Free energy of the spin-½ transverse-field Ising antiferromagnet on the honeycomb lattice at T = 3

The infinite honeycomb lattice has sites A and B in each cell (x,y). The bonds are A–B, A–B(−1,0), A–B(0,−1) and their translates, where a bare letter means cell 0. Each site has Pauli matrices X, Y, Z, and H is the sum of XᵢXⱼ over bonds and −2 Zᵢ over sites. Bound f = −T ln tr e^(−H/T) per site.

Bounds are rounded outwards (lower ones down, upper ones up). Gaps and their scale Δ come from the printed numbers, and Δ is rounded up.

Cover the lattice with copies of a tile of N sites. The product of their Gibbs states gives Nf ≤ −T ln tr e^(−H_tile/T) + ⟨cut bonds⟩ (Gibbs–Bogoliubov). For a lower bound, put bonds related by H's symmetries in one class, and divide each coupling in the tile by the share of its class that the tiles keep. H is then the mean of that tiling's symmetric images, and as f is concave in H, Nf is at least the scaled tile's free energy.

The tile 1 = A, 2 = B has these levels.
even number of ↓: on ↑↑, ↓↓, [−4, 1; 1, 4] gives −√17, √17
odd number of ↓: on ↑↓, ↓↑, [0, 1; 1, 0] gives −1, 1
The trace is e^(1.37437) + e^(1/3) + e^(−1/3) + e^(−1.3744) ≈ 6.3177, and the cut bonds average zero, so f ≤ −2.7650. Scaling 1–2 by 3 makes the trace e^(5/3) + e^(1) + e^(−1) + e^(−5/3) ≈ 8.5695, so f ≥ −3.2224.

The tile 1 = B(0,−1), 2 = A, 3 = B, 4 = A(0,1), repeated by (1,0) and (0,2), has these levels.
even number of ↓: the characteristic polynomial has the factor E⁶ − 75E⁴ + 339E² − 9, and the levels are −8.377, −2.191, −1, −0.163, 0.163, 1, 2.191, 8.377
odd number of ↓: −5.866, −4.702, −3.511, −2.674, 2.674, 3.511, 4.702, 5.866
With them unrounded, the trace is e^(2.79) + e^(1.96) + e^(1.57) + e^(1.17) + e^(0.89) + … ≈ 41.645, so f ≤ −2.7968. Scaling 1–2, 2–3, 3–4 by 2 makes the trace e^(3.17) + e^(2.71) + e^(1.84) + e^(1.38) + e^(1.13) + … ≈ 60.04, so f ≥ −3.0713.

These are the bounds from the most compact tiles found, with times that leave out that search.
N | bonds kept | f ≥ | f ≤ | time
2 | 1 of 3 | −3.2224 | −2.7650 | 0.01 s
4 | 3 of 6 | −3.0713 | −2.7968 | <0.01 s
6 | 6 of 9 | −2.9869 | −2.8289 | 0.01 s
10 | 11 of 15 | −2.9619 | −2.8418 | 0.5 s

Now order the sites by y, then x, then letter. Give each a shield, a few earlier sites, and let h be its bonds to earlier sites plus its field. By strong subadditivity, f is at least the mean over sites of ⟨h⟩ − T[S(site and shield) − S(shield)]. Each term alone is at least −T ln λmax(R), where R is e^(−h/T) traced over the site.
A has the earlier neighbours B(−1,0), B(0,−1), and R has eigenvalues 2.461 (×2), 2.957 (×2). Its shield then grows by B(1,−1), B(2,−1), B(3,−1).
B has the earlier neighbour A, and R = 2.582. Its shield then grows by B(1,−1), B(−1,0), B(2,−1), B(3,−1).
So −(3/2) ln(2.957 × 2.582) gives f ≥ −3.05. The Markov entropy decomposition instead minimizes that mean over density matrices that agree wherever their images under H's symmetries overlap, with shields grown to k sites. Its gap to the best tiling's f ≤ −2.8418 is given relative to Δ = 0.816, the most that the best lower bound lets f lie below −T ln 2.
k | unknown averages | f ≥ | gap/Δ | time
1 | 12 | −2.9699 | 16% | 0.1 s
2 | 22 | −2.9188 | 9.4% | 0.09 s
3 | 60 | −2.8998 | 7.1% | 0.1 s
4 | 392 | −2.8948 | 6.5% | 0.9 s
5 | 1695 | −2.8947 | 6.5% | 20 s

These are some uncertified averages in the density matrices that attain those bounds, with a dash where none of them holds the sites.
average | k = 1 | k = 2 | k = 5
⟨XX⟩ on A, B | −0.357 | −0.307 | −0.259
⟨Z⟩ on A | 0.512 | 0.525 | 0.539
⟨XX⟩ on B(−1,0), B(0,−1) | 0.764 | 0.282 | 0.081
⟨XX⟩ on A, B(1,−1) | – | −0.735 | −0.046

For comparison, the high-temperature series −T ln 2 − (11/4)T⁻¹ + (83/24)T⁻³ is no bound. It is set beside the bounds on f here.
T | k = 3 ≥ | tiles ≤ | series
12 | −8.546 | −8.528 | −8.545
6 | −4.604 | −4.571 | −4.601
3 | −2.900 | −2.841 | −2.868
3/2 | −2.356 | −2.268 | −1.848
3/4 | −2.266 | −2.155 | 4.011